A local average in the repulsive lattice gas on the edge-decorated honeycomb lattice

The infinite edge-decorated honeycomb lattice has sites A to E in each cell (x,y). The bonds are A–B, A–C, A–E(0,−1), B–D(−1,0), C–D, D–E and their translates, where a bare letter means cell 0. Each site holds n = 0 or 1 particles. The Boltzmann weight has a factor (1/6)^(nᵢnⱼ) for each bond. Bound ⟨nᵢ⟩ on site A, averaged over the lattice's symmetries, in any periodic Gibbs state.

Bounds are rounded outwards (lower ones down, upper ones up), and the gaps between them come from the printed numbers.

Averaging over lattice symmetries keeps a state Gibbs. In a Gibbs state any finite set of free sites has Boltzmann probabilities given its boundary (the Dobrushin–Lanford–Ruelle equations), but the boundary's distribution is unknown. So any quantity's average lies between its least and greatest conditional mean, and terms that average to zero by symmetry may be added to it first. The tables give these conditional means, with one boundary state for each distinct row of means, and in each ⟨X⟩ is the wanted average.

Let site 0 = A be free, with the boundary 1 = B, 2 = C, 3 = E(0,−1). Take X = n₀.
boundary | odds 0:1 | X
000 | 1:1 | 1/2
001 | 6:1 | 1/7
011 | 36:1 | 1/37
111 | 216:1 | 1/217
X is least at 111, so ⟨X⟩ ≥ 1/217. X is greatest at 000, so ⟨X⟩ ≤ 1/2.

Let sites 0 = A and 1 = B be free, with the boundary 2 = C, 3 = E(0,−1), 4 = D(−1,0). Take X = n₀, Y = n₁, V = (n₂ + n₃)/2 and W = n₄. By symmetry ⟨Y⟩ = ⟨V⟩ and ⟨X⟩ = ⟨W⟩.
boundary | odds 00:01:10:11 | X | Y | V | W | X − (30/31)(Y − V) + (33/86)(X − W) | X − (19/37)(Y − V) + (10/37)(X − W)
000 | 6:6:6:1 | 7/19 | 7/19 | 0 | 0 | 0.1533 | 0.279
001 | 36:6:36:1 | 37/79 | 7/79 | 0 | 1 | 0.179 | 0.279
010 | 36:36:6:1 | 7/79 | 37/79 | 1/2 | 0 | 0.1532 | 0.129
011 | 216:36:36:1 | 37/289 | 37/289 | 1/2 | 1 | 0.1534 | 0.083
110 | 216:216:6:1 | 7/439 | 217/439 | 1 | 0 | 0.511 | 0.27994
111 | 1296:216:36:1 | 37/1549 | 0.140 | 1 | 1 | 0.482 | 0.202
X − (30/31)(Y − V) + (33/86)(X − W) is least at 010, so ⟨X⟩ ≥ 0.1532. X − (19/37)(Y − V) + (10/37)(X − W) is greatest at 110, so ⟨X⟩ ≤ 0.2800.

Let sites 0 = A, 1 = B and 2 = C be free, with the boundary 3 = E(0,−1), 4 = D(−1,0), 5 = D. Take X = n₀, Y = n₀n₃, V = (n₁n₄ + n₂n₅)/2 and W = (n₄ + n₅)/2. By symmetry ⟨Y⟩ = ⟨V⟩ and ⟨X⟩ = ⟨W⟩.
boundary | X | Y | V | W | X + (49/15)(Y − V) − (24/119)(X − W) | X + (45/14)(Y − V) − (5/36)(X − W)
000 | 49/193 | 0 | 0 | 0 | 665/3281 | 0.2186
001 | 37/109 | 0 | 79/1526 | 1/2 | 0.203 | 0.195
011 | 0.43696 | 0 | 0.09224 | 1 | 0.249 | 0.2187
100 | 49/913 | 49/913 | 0 | 0 | 0.218 | 0.21872
101 | 37/469 | 37/469 | 0.067 | 1/2 | 0.203 | 0.176
111 | 0.1145 | 0.1145 | 0.1296 | 1 | 0.244 | 0.189
X + (49/15)(Y − V) − (24/119)(X − W) is least at 000, so ⟨X⟩ ≥ 665/3281. X + (45/14)(Y − V) − (5/36)(X − W) is greatest at 100, so ⟨X⟩ ≤ 0.2188.

Using every such identity gives a linear program for the boundary states' probabilities. Each row below adds one set of free sites, which replaces any that it contains. Gaps are relative to |⟨nᵢ⟩|, which is 0.208 at the last row's midpoint.
region added | unknowns | ⟨nᵢ⟩ ≥ | ⟨nᵢ⟩ ≤ | gap | time
each single site | 7 | 0.187 | 0.296 | 52% | <0.01 s
A, B | 6 | 0.192 | 0.222 | 14% | <0.01 s
A, B, C | 6 | 0.205 | 0.219 | 6.7% | <0.01 s
D(−1,0), A, B | 13 | 0.205 | 0.219 | 6.7% | <0.01 s
E(0,−1), A, B, C | 11 | 0.205 | 0.219 | 6.7% | <0.01 s
C(−1,0), D(−1,0), A, B, C | 14 | 0.2067 | 0.2098 | 1.5% | 0.01 s
C(−1,0), D(−1,0), E(−1,0), A, B, C | 16 | 0.2079 | 0.2092 | 0.63% | 0.02 s
E(0,−1), C(−1,0), D(−1,0), E(−1,0), A, B, C | 7 | 0.2079 | 0.2092 | 0.63% | <0.01 s
E(1,−2), C(0,−1), D(0,−1), E(0,−1), A(1,−1), B(1,−1), A, B | 27 | 0.2080 | 0.2092 | 0.58% | 0.06 s
E(0,−1), E(1,−1), A, B, C, D, A(1,0), B(1,0), C(1,0) | 47 | 0.20831 | 0.20847 | 0.077% | 0.2 s

In row 9, the range is [0.1732, 0.2921] from one region and its own symmetries alone, [0.2080, 0.2092] with identities between single sites and the same with those between pairs. With the weight (1/6)^(nᵢnⱼ) changed to w^(nᵢnⱼ), row 9 gives [0.1709, 0.1738] at w = 1/20, [0.1867, 0.1887] at w = 1/10, [0.2349, 0.2355] at w = 1/4 and [0.2844, 0.2846] at w = 2/5.